Four spins coupled to two boson modes

X and Z are Pauli matrices, a string is a product of them, and a₁ and a₂ annihilate bosons. Enclose the lowest eigenvalue E₀ of
  (a) H = −2Z₂Z₃ − 2X₁ − X₂ − 4X₃ − 4X₄ + a₁†a₁ + (a₁ + a₁†)(2Z₁ + Z₂ + Z₃) + a₂†a₂ + (a₂ + a₂†)(Z₁ + 2Z₂ + 2Z₃ + Z₄)
  (b) H = −2Z₂Z₃ − 2X₁ − 3X₂ − 3X₃ − X₄ + a₁†a₁ + (a₁ + a₁†)(2Z₁ + Z₂ + Z₃) + a₂†a₂ + (a₂ + a₂†)(Z₁ + Z₂ + 2Z₃ − Z₄)
  (c) H = Z₂Z₃ − 3X₁ − X₂ − 2X₃ − X₄ + a₁†a₁ + (a₁ + a₁†)(Z₁ + 2Z₂ + Z₃) + 2a₂†a₂ + (a₂ + a₂†)(Z₁ + Z₂ + Z₃ + Z₄)
  (d) H = Z₂Z₃ − 4X₁ − 4X₂ − 3X₃ − X₄ + 4a₁†a₁ + (a₁ + a₁†)(2Z₁ + Z₂ + 2Z₃) + a₂†a₂ + (a₂ + a₂†)(Z₁ + 2Z₂ − Z₃ + Z₄)

Bounds are rounded outwards (lower ones down, upper ones up). Percentages come from the rounded numbers as printed.

(a) A mode of frequency ω that couples to a spin operator Q has ωa†a + (a + a†)Q = ω(a + Q/ω)†(a + Q/ω) − Q²/ω. The first term is nonnegative, and is dropped. Here Q²/ω is
  (2Z₁ + Z₂ + Z₃)²/1 = 6 + 4Z₁Z₂ + 4Z₁Z₃ + 2Z₂Z₃, for a₁
  (Z₁ + 2Z₂ + 2Z₃ + Z₄)²/1 = 10 + 4Z₁Z₂ + 4Z₁Z₃ + 2Z₁Z₄ + 8Z₂Z₃ + 4Z₂Z₄ + 4Z₃Z₄, for a₂
so H ≥ −16 + K, with K = −12Z₂Z₃ − 2X₁ − X₂ − 4X₃ − 4X₄ − 8Z₁Z₂ − 8Z₁Z₃ − 2Z₁Z₄ − 4Z₂Z₄ − 4Z₃Z₄. On any set of mutually anticommuting strings P, Σ⟨P⟩² ≤ 1, because the operator Σ⟨P⟩P has the mean Σ⟨P⟩² and squares to that same number. These inequalities can be added with weights. The weighted sets
  4 × {X₁, Z₁Z₂}
  4 × {X₃, Z₁Z₃}
  2 × {Z₂Z₃, X₂}
  4 × {Z₂Z₃, X₃}
  1 × {X₄, Z₁Z₄}
  2 × {X₄, Z₂Z₄}
  2 × {X₄, Z₃Z₄}
add up to 6⟨Z₂Z₃⟩² + 4⟨X₁⟩² + 2⟨X₂⟩² + 8⟨X₃⟩² + 5⟨X₄⟩² + 4⟨Z₁Z₂⟩² + 4⟨Z₁Z₃⟩² + ⟨Z₁Z₄⟩² + 2⟨Z₂Z₄⟩² + 2⟨Z₃Z₄⟩² ≤ 19. By Cauchy–Schwarz, with each squared coupling divided by its coefficient in that sum,
  ⟨K⟩² ≤ 19·(144/6 + 4/4 + 1/2 + 16/8 + 16/5 + 64/4 + 64/4 + 4 + 16/2 + 16/2) = 15713/10,
so E₀ ≥ −55.6397.

For an upper bound, give the spins (⟨Z⟩, ⟨X⟩) = (−1, 0), (−1, 0), (−1, 0), (−0.96, 0.28), so that ⟨Q⟩ is −4 for a₁ and −5.96 for a₂. A coherent state with a = −⟨Q⟩/ω adds −⟨Q⟩²/ω, and ⟨H⟩ = −2·(−1)·(−1) − 4·0.28 − 16 − 35.5216 = −54.6416.

Hence −55.6397 ≤ E₀ ≤ −54.6416, a gap of 1.8% of the trial energy's depth below the mean over all spin states with no bosons (at 0).

(b) Here Q²/ω is
  (2Z₁ + Z₂ + Z₃)²/1 = 6 + 4Z₁Z₂ + 4Z₁Z₃ + 2Z₂Z₃, for a₁
  (Z₁ + Z₂ + 2Z₃ − Z₄)²/1 = 7 + 2Z₁Z₂ + 4Z₁Z₃ − 2Z₁Z₄ + 4Z₂Z₃ − 2Z₂Z₄ − 4Z₃Z₄, for a₂
so H ≥ −13 + K, with K = −8Z₂Z₃ − 2X₁ − 3X₂ − 3X₃ − X₄ − 6Z₁Z₂ − 8Z₁Z₃ + 2Z₁Z₄ + 2Z₂Z₄ + 4Z₃Z₄. The weighted sets
  3 × {X₁, Z₁Z₂}
  4 × {X₃, Z₁Z₃}
  4 × {Z₂Z₃, X₂}
  1 × {X₄, Z₁Z₄}
  1 × {X₂, Z₂Z₄}
  1 × {X₃, Z₃Z₄}
  1 × {X₄, Z₃Z₄}
add up to 4⟨Z₂Z₃⟩² + 3⟨X₁⟩² + 5⟨X₂⟩² + 5⟨X₃⟩² + 2⟨X₄⟩² + 3⟨Z₁Z₂⟩² + 4⟨Z₁Z₃⟩² + ⟨Z₁Z₄⟩² + ⟨Z₂Z₄⟩² + 2⟨Z₃Z₄⟩² ≤ 15. By Cauchy–Schwarz,
  ⟨K⟩² ≤ 15·(64/4 + 4/3 + 9/5 + 9/5 + 1/2 + 36/3 + 64/4 + 4 + 4 + 16/2) = 1963/2,
so E₀ ≥ −13 − √3926/2 ≥ −44.3290.

For an upper bound, give the spins (⟨Z⟩, ⟨X⟩) = (1, 0), (0.96, 0.28), (1, 0), (−1, 0), so that ⟨Q⟩ is 3.96 for a₁ and 4.96 for a₂. Then ⟨H⟩ = −2·0.96 − 3·0.28 − 15.6816 − 24.6016 = −43.0432.

Hence −44.3290 ≤ E₀ ≤ −43.0432, a gap of 3.0% of the trial energy's depth below the mean over all spin states with no bosons (at 0).

(c) Here Q²/ω is
  (Z₁ + 2Z₂ + Z₃)²/1 = 6 + 4Z₁Z₂ + 2Z₁Z₃ + 4Z₂Z₃, for a₁
  (Z₁ + Z₂ + Z₃ + Z₄)²/2 = 2 + Z₁Z₂ + Z₁Z₃ + Z₁Z₄ + Z₂Z₃ + Z₂Z₄ + Z₃Z₄, for a₂
so H ≥ −8 + K, with K = −4Z₂Z₃ − 3X₁ − X₂ − 2X₃ − X₄ − 5Z₁Z₂ − 3Z₁Z₃ − Z₁Z₄ − Z₂Z₄ − Z₃Z₄. The weighted sets
  5 × {X₁, Z₁Z₂}
  1 × {X₁, Z₁Z₃}
  2 × {X₃, Z₁Z₃}
  2 × {Z₂Z₃, X₂}
  2 × {Z₂Z₃, X₃}
  1 × {X₄, Z₁Z₄}
  1 × {X₄, Z₂Z₄}
  1 × {X₃, Z₃Z₄}
add up to 4⟨Z₂Z₃⟩² + 6⟨X₁⟩² + 2⟨X₂⟩² + 5⟨X₃⟩² + 2⟨X₄⟩² + 5⟨Z₁Z₂⟩² + 3⟨Z₁Z₃⟩² + ⟨Z₁Z₄⟩² + ⟨Z₂Z₄⟩² + ⟨Z₃Z₄⟩² ≤ 15. By Cauchy–Schwarz,
  ⟨K⟩² ≤ 15·(16/4 + 9/6 + 1/2 + 4/5 + 1/2 + 25/5 + 9/3 + 1 + 1 + 1) = 549/2,
so E₀ ≥ −8 − 3√122/2 ≥ −24.5681.

For an upper bound, give the spins (⟨Z⟩, ⟨X⟩) = (−0.96, 0.28), (−1, 0), (−0.96, 0.28), (−0.96, 0.28), so that ⟨Q⟩ is −3.92 for a₁ and −3.88 for a₂. Then ⟨H⟩ = (−1)·(−0.96) − 3·0.28 − 2·0.28 − 0.28 − 15.3664 − 0.5·15.0544 = −23.6136.

Hence −24.5681 ≤ E₀ ≤ −23.6136, a gap of 4.0% of the trial energy's depth below the mean over all spin states with no bosons (at 0).

(d) Here Q²/ω is
  (2Z₁ + Z₂ + 2Z₃)²/4 = 9/4 + Z₁Z₂ + 2Z₁Z₃ + Z₂Z₃, for a₁
  (Z₁ + 2Z₂ − Z₃ + Z₄)²/1 = 7 + 4Z₁Z₂ − 2Z₁Z₃ + 2Z₁Z₄ − 4Z₂Z₃ + 4Z₂Z₄ − 2Z₃Z₄, for a₂
so H ≥ −37/4 + K, with K = 4Z₂Z₃ − 4X₁ − 4X₂ − 3X₃ − X₄ − 5Z₁Z₂ − 2Z₁Z₄ − 4Z₂Z₄ + 2Z₃Z₄. The weighted sets
  8 × {X₁, Z₁Z₂}
  3 × {Z₂Z₃, X₂}
  3 × {Z₂Z₃, X₃}
  1 × {X₁, Z₁Z₄}
  2 × {X₄, Z₁Z₄}
  6 × {X₂, Z₂Z₄}
  3 × {X₃, Z₃Z₄}
add up to 6⟨Z₂Z₃⟩² + 9⟨X₁⟩² + 9⟨X₂⟩² + 6⟨X₃⟩² + 2⟨X₄⟩² + 8⟨Z₁Z₂⟩² + 3⟨Z₁Z₄⟩² + 6⟨Z₂Z₄⟩² + 3⟨Z₃Z₄⟩² ≤ 26. By Cauchy–Schwarz,
  ⟨K⟩² ≤ 26·(16/6 + 16/9 + 16/9 + 9/6 + 1/2 + 25/8 + 4/3 + 16/6 + 4/3) = 15613/36,
so E₀ ≥ −30.0754.

For an upper bound, give the spins (⟨Z⟩, ⟨X⟩) = (0.96, 0.28), (0.96, 0.28), (−0.96, 0.28), (1, 0), so that ⟨Q⟩ is 0.96 for a₁ and 4.84 for a₂. Then ⟨H⟩ = 0.96·(−0.96) − 4·0.28 − 4·0.28 − 3·0.28 − 0.25·0.9216 − 23.4256 = −27.6576.

Hence −30.0754 ≤ E₀ ≤ −27.6576, a gap of 8.7% of the trial energy's depth below the mean over all spin states with no bosons (at 0).